Ground-state bootstrap of a soft mode with two components

On the whole of ℝ², with ħ = 1, H = ½(p_x² + p_y²) + V and
  V = 0.25(x² + y²) + 0.25(x² + y²)².
Bound the ground energy E₀ on both sides.

Bounds, including derived ones, are rounded outwards (lower ones down, upper ones up). Widths, growth factors and percentages come from the printed numbers, and keep two significant digits.

Expanded, V = 0.25x⁴ + 0.5x²y² + 0.25y⁴ + 0.25x² + 0.25y². The ground state is invariant under y → −y, x → −x and (x, y) → (y, x). The partial derivatives of V are
  V_x = x³ + xy² + 0.5x
  V_y = x²y + y³ + 0.5y
Stationarity, ⟨[H, O]⟩ = 0, gives
  O = xp_x: ⟨p_x²⟩ = ⟨x⁴⟩ + ⟨x²y²⟩ + 0.5⟨x²⟩
So E₀ = ⟨ε⟩, with ε = 0.75x⁴ + 1.5x²y² + 0.75y⁴ + 0.5x² + 0.5y².

Every state has ⟨O†O⟩ ≥ 0, and the ground state also has ⟨O†[H, O]⟩ ≥ 0, as O cannot lower its energy. For O = ∂_x + W, with a polynomial W, these are ⟨P⟩ ≥ 0 and ⟨N⟩ ≥ 0, where
  P = xV_x + W² − W_x, N = ½V_xx − 2WV_x + 0.5|∇W|², and likewise in the other variables.

From below:
  O = ∂_x + 1.2x: P₁ = x⁴ + x²y² + 1.94x² − 1.2
  O = ∂_y + 1.2y: P₂ = x²y² + y⁴ + 1.94y² − 1.2
  ε − 0.5P₁ − 0.5P₂ = 0.25x⁴ + 0.5x²y² + 0.25y⁴ − 0.47x² − 0.47y² + 1.2
This equals 0.973 + vᵀGv, where the positive pivots of G's Gaussian elimination show that it is a sum of squares:
  v = (x² + y², 1), G = [0.25, −0.235; −0.235, 0.227], pivots ≈ 0.25, 0.0061
Hence E₀ ≥ 0.973.

From above:
  O = ∂_x + 1.6x: N₃ = −3.2x⁴ − 3.2x²y² − 0.1x² + 0.5y² + 1.53
  O = ∂_y + 1.6y: N₄ = −3.2x²y² − 3.2y⁴ + 0.5x² − 0.1y² + 1.53
  −ε − 0.3N₃ − 0.3N₄ = 0.21x⁴ + 0.42x²y² + 0.21y⁴ − 0.62x² − 0.62y² − 0.918
This equals −1.38 + vᵀGv:
  v = (x² + y², 1), G = [0.21, −0.31; −0.31, 0.462], pivots ≈ 0.21, 0.0044
Hence E₀ ≤ 1.38.

From below:
  O = ∂_x + x + 0.23x³ + 0.23xy²: P₅ = 0.0529x⁶ + 0.1058x⁴y² + 0.0529x²y⁴ + 1.46x⁴ + 1.46x²y² + 0.81x² − 0.23y² − 1
  O = ∂_x + x + 0.23x³ + 0.23xy²: N₆ = −0.46x⁶ − 0.92x⁴y² − 0.46x²y⁴ − 1.99195x⁴ − 1.9655x²y² + 0.02645y⁴ + 1.19x² + 0.73y² + 0.75
  O = ∂_y + y + 0.23x²y + 0.23y³: P₇ = 0.0529x⁴y² + 0.1058x²y⁴ + 0.0529y⁶ + 1.46x²y² + 1.46y⁴ − 0.23x² + 0.81y² − 1
  O = ∂_y + y + 0.23x²y + 0.23y³: N₈ = −0.46x⁴y² − 0.92x²y⁴ − 0.46y⁶ + 0.02645x⁴ − 1.9655x²y² − 1.99195y⁴ + 0.73x² + 1.19y² + 0.75
  ε − 0.615P₅ − 0.0733N₆ − 0.615P₇ − 0.0733N₈ = 0.0011845x⁶ + 0.0035535x⁴y² + 0.0035535x²y⁴ + 0.0011845y⁶ − 0.00382885x⁴ − 0.0076577x²y² − 0.00382885y⁴ + 0.002564x² + 0.002564y² + 1.12005
This equals 1.1186 + Σ vᵀGv:
  v = (y², x², 1), G = [0.00035115, 0.00033115, −0.000588; 0.00033115, 0.00035115, −0.000588; −0.000588, −0.000588, 0.00145], pivots ≈ 3.5×10⁻⁴, 3.9×10⁻⁵, 4.4×10⁻⁴
  v = (xy², x³, x), G = [0.0012535, 0.00114675, −0.00208; 0.00114675, 0.0011845, −0.00209; −0.00208, −0.00209, 0.00374], pivots ≈ 0.0013, 1.4×10⁻⁴, 3.0×10⁻⁵
  v = (y³, x²y, y), G = [0.0011845, 0.00115, −0.00209; 0.00115, 0.00126, −0.00208; −0.00209, −0.00208, 0.00374], pivots ≈ 0.0012, 1.4×10⁻⁴, 3.4×10⁻⁵
Hence E₀ ≥ 1.1186.

Give weight 1 to x and y and weight 2 to each momentum. Both conditions, for all O up to a total weight, and stationarity, for products of two such O, form a semidefinite program in the moments. Its least and greatest ⟨H⟩ bound E₀, and its duals are checked exactly. The width between the bounds is relative to the zero-point energy, E₀ − min V ≈ 1.12.

constraints | free moments | lower | upper | width | seconds
⟨V⟩ with position moments only | 3 | 0 | none | — | 0.02
weight 2, without ⟨O†[H, O]⟩ ≥ 0 | 3 | 0.981 | none | — | 0.02
weight 2 (8 operators) | 3 | 0.981 | 1.337 | 0.32 | 0.05
weight 3 (16 operators) | 6 | 1.12356 | 1.139 | 0.014 | 0.07
weight 4 (30 operators) | 10 | 1.12444307 | 1.12460 | 1.4×10⁻⁴ | 0.1
weight 5 (50 operators) | 15 | 1.12444325 | 1.12444331 | 5.4×10⁻⁸ | 0.2

Trial states give E₀ ≤ 1.1267 (Hartree product) and E₀ ≤ 1.12444327 (44 oscillator states a variable). The bootstrap's upper bound passes the first at weight 4.

With constraints left out at weight 4, each bound's distance from the opposite end of the best interval, [1.12444325, 1.12444327], grows by the factor in brackets:

restriction | lower | upper
momenta appear in no product | 1.1210 (×17000) | 1.337 (×1400)
no product of two momenta | 1.124417 (×130) | 1.12460 (×1.0)
no O above weight 2 mixes variables | 1.1212 (×16000) | 1.1340 (×61)
⟨O†[H, O]⟩ ≥ 0 only to weight 3, stationarity kept | 1.12356 (×4400) | 1.139 (×93)
⟨O†O⟩ only to weight 3 | 1.12377 (×3400) | 1.1272 (×18)

The same constraints bound other means. The further columns are uncertified.

mean of | certified at weight 4 | a loose optimum at weight 2, without ⟨O†[H, O]⟩ ≥ 0 | Hartree product state
x² | [0.36678, 0.36710] | 0.4290 | 0.37
x²y² | [0.12618, 0.12634] | 0.092 | 0.13
x⁴ | [0.37866, 0.37893] | 0.2761 | 0.37
p_x² | [0.68844, 0.68860] | 0.58 | 0.69

The loose optimum has ⟨x⁴⟩/⟨x²⟩² = 1.50, while the true ratio is in [2.809, 2.817]. A Gaussian with variances 0.36 and 0.36 gives E₀ ≤ 1.13365, above the best upper bound by 0.82% of the zero-point energy. The harmonic approximation min V + ½Σω, with min V ≈ 0 and ω ≈ 0.71, 0.71, gives 0.71, which is provably too low.